Rotational levels of ²⁴Mg¹⁴N up to J = 60

For the ⁴Σ⁻ state of ²⁴Mg¹⁴N, with electron spin ignored, let ρ = r/(2.087 Å) > 0 be the scaled bond length and z = 1 − 1/ρ. At rotational quantum number J, in cm⁻¹,

H_J = 0.4378(−d²/dρ² + J(J + 1)/ρ²) + V, V = 119400z² − 208000z³ − 132000z⁴ − 150000z⁵ + 2200000z⁶.

The constant B = 0.4378 belongs to the reduced mass 8.8413 u. V was fitted to B3LYP/def2-TZVPP energies from 1.83 to 2.63 Å (rms error 2 cm⁻¹ about its unrounded minimum) and made to keep a single well outside that range; the rounded numbers define H_J.

Bound the lowest eigenvalue E(J) for J ≤ 60, and the rotational constant B₀ = 0.4378⟨1/ρ²⟩ of the J = 0 state. All claims are about this model, not about experiment.

Bounds, including the coefficients of linear ones, the range of B₀'s percentage change and any figure marked "at least", are rounded outwards (lower ones down, upper ones up). Gaps and percentages come from the printed numbers.

By Sturm's theorem V ≥ 56920z² for all z < 1. The right side is Kratzer's potential, 56920/ρ² − 113840/ρ + 56920. Its 1/ρ² term joins the centrifugal one, leaving a Coulomb problem at any J. With g = 56920/0.4378 = 130013.705 and n = ½ + √(g + (J + ½)²),

E(J) ≥ 56920·(1 − g/n²).

At J = 0, n = 361.074479 and E ≥ 157.6; at J = 60, n = 366.114489 and E ≥ 1709.6. The curve 56000z², also under V and with its own g = 127912.289, gives a lower bound β on the next level when n is raised by 1.

Trial functions ρ^p exp(−bρ) have rational moments. For J = 0 take p = 518.3 and b = 516, so that (1036.6 − k)⟨zᵏ⁺¹⟩ = (4.6 − 2k)⟨zᵏ⟩ + k⟨zᵏ⁻¹⟩ and ⟨z⟩ = 0.00444, ⟨z²⟩ = 0.000976765, ⟨z³⟩ = 9.145×10⁻⁶, ⟨z⁴⟩ = 2.82×10⁻⁶, ⟨z⁵⟩ = 2.61×10⁻⁸ and ⟨z⁶⟩ = 1.35×10⁻⁸. The kinetic energy is 0.4378·516²/1035.6 = 112.560 and ⟨V⟩ = 116.626 − 1.902 − 0.373 − 0.004 + 0.030. The sum ε, rounded up below, is an upper bound, and with the variance σ² Temple's lower bound is ε − σ²/(β − ε).

J | Kratzer's bound | p | b | ε | σ² | β | Temple's bound
0 | 157.6 | 518.3 | 516 | 226.94 | 237 | 466.9 | 225.95
15 | 262.0 | 517.8 | 515 | 331.08 | 236 | 570.4 | 330.09
30 | 560.2 | 514.1 | 510 | 629.44 | 241 | 866 | 628.41
45 | 1045.9 | 509.3 | 503 | 1118.95 | 245 | 1347.6 | 1117.86
60 | 1709.6 | 502.3 | 493 | 1794.45 | 251 | 2005.3 | 1793.25

At J = 60 the gap between the bounds, relative to the rotational energy 1567, is 5.4% with Kratzer's curve (200 ms) and 0.077% with Temple's (60 ms, given β). Mixing in the powers ρ^(p−2) to ρ^(p+2) gives [1794.2418, 1794.2451], or 0.00021% (3 ms, given β, p and b), and with ρ^(p−4) to ρ^(p+4) the gap is 7.7×10⁻⁷% (6 ms). Those nine functions give 226.762562 ≤ E(0) ≤ 226.762569, 330.902738 ≤ E(15) ≤ 330.902746, 629.256351 ≤ E(30) ≤ 629.256358, 1118.754009 ≤ E(45) ≤ 1118.754018 and 1794.244766 ≤ E(60) ≤ 1794.244778.

H_J is linear in λ = J(J + 1), so E is a minimum of linear functions and concave in λ. It lies above the chord from λ = 0 to 3660, and below the line given by the J = 0 trial function, whose ⟨1/ρ²⟩ is 1032²/(1036.6·1035.6). For all 61 values of J at once,

226.762 + 0.428273λ ≤ E(J) ≤ 226.94 + 0.434343λ.

At J = 30 (λ = 930) this reads 625.05589 ≤ E ≤ 630.87899. The chord loses 4.2 there, against 69 for Kratzer's curve.

B₀ is the slope at λ = 0, so it lies between the slopes of the chords on either side. The operator is just as well defined for the unphysical λ = ±¼. Thirteen functions give E ≥ 226.65399082 at λ = −¼, E ≤ 226.76256813 at 0 and E ≥ 226.87114520 at ¼, so 0.43430828 ≤ B₀ ≤ 0.43430924. Zero-point motion thus changes the rotational constant of ²⁴Mg¹⁴N by −0.7976% to −0.7973%. Dunham's first-order estimate, with ω = 2√(0.4378·119400) and a₁ = −208000/119400 − 2, is B + 3B²(1 + a₁)/ω = 0.4343519, too high by at least 4.2×10⁻⁵.

Concavity also makes the rigid rotor E(0) + B₀λ an upper bound. Its certified excess, beside the usual centrifugal estimate (0.4378²/119400)λ², is:

J | excess | estimate
15 | [0.09380, 0.09405] | 0.09246
30 | [1.41290, 1.41382] | 1.3884
45 | [7.0266, 7.0287] | 6.878
60 | [22.0860, 22.0897] | 21.504

At J = 60 the estimate is too low by at least 0.58.

Gaps and ratios use the printed bounds unless stated. Intermediate decimals and uncertified values are each rounded from full precision.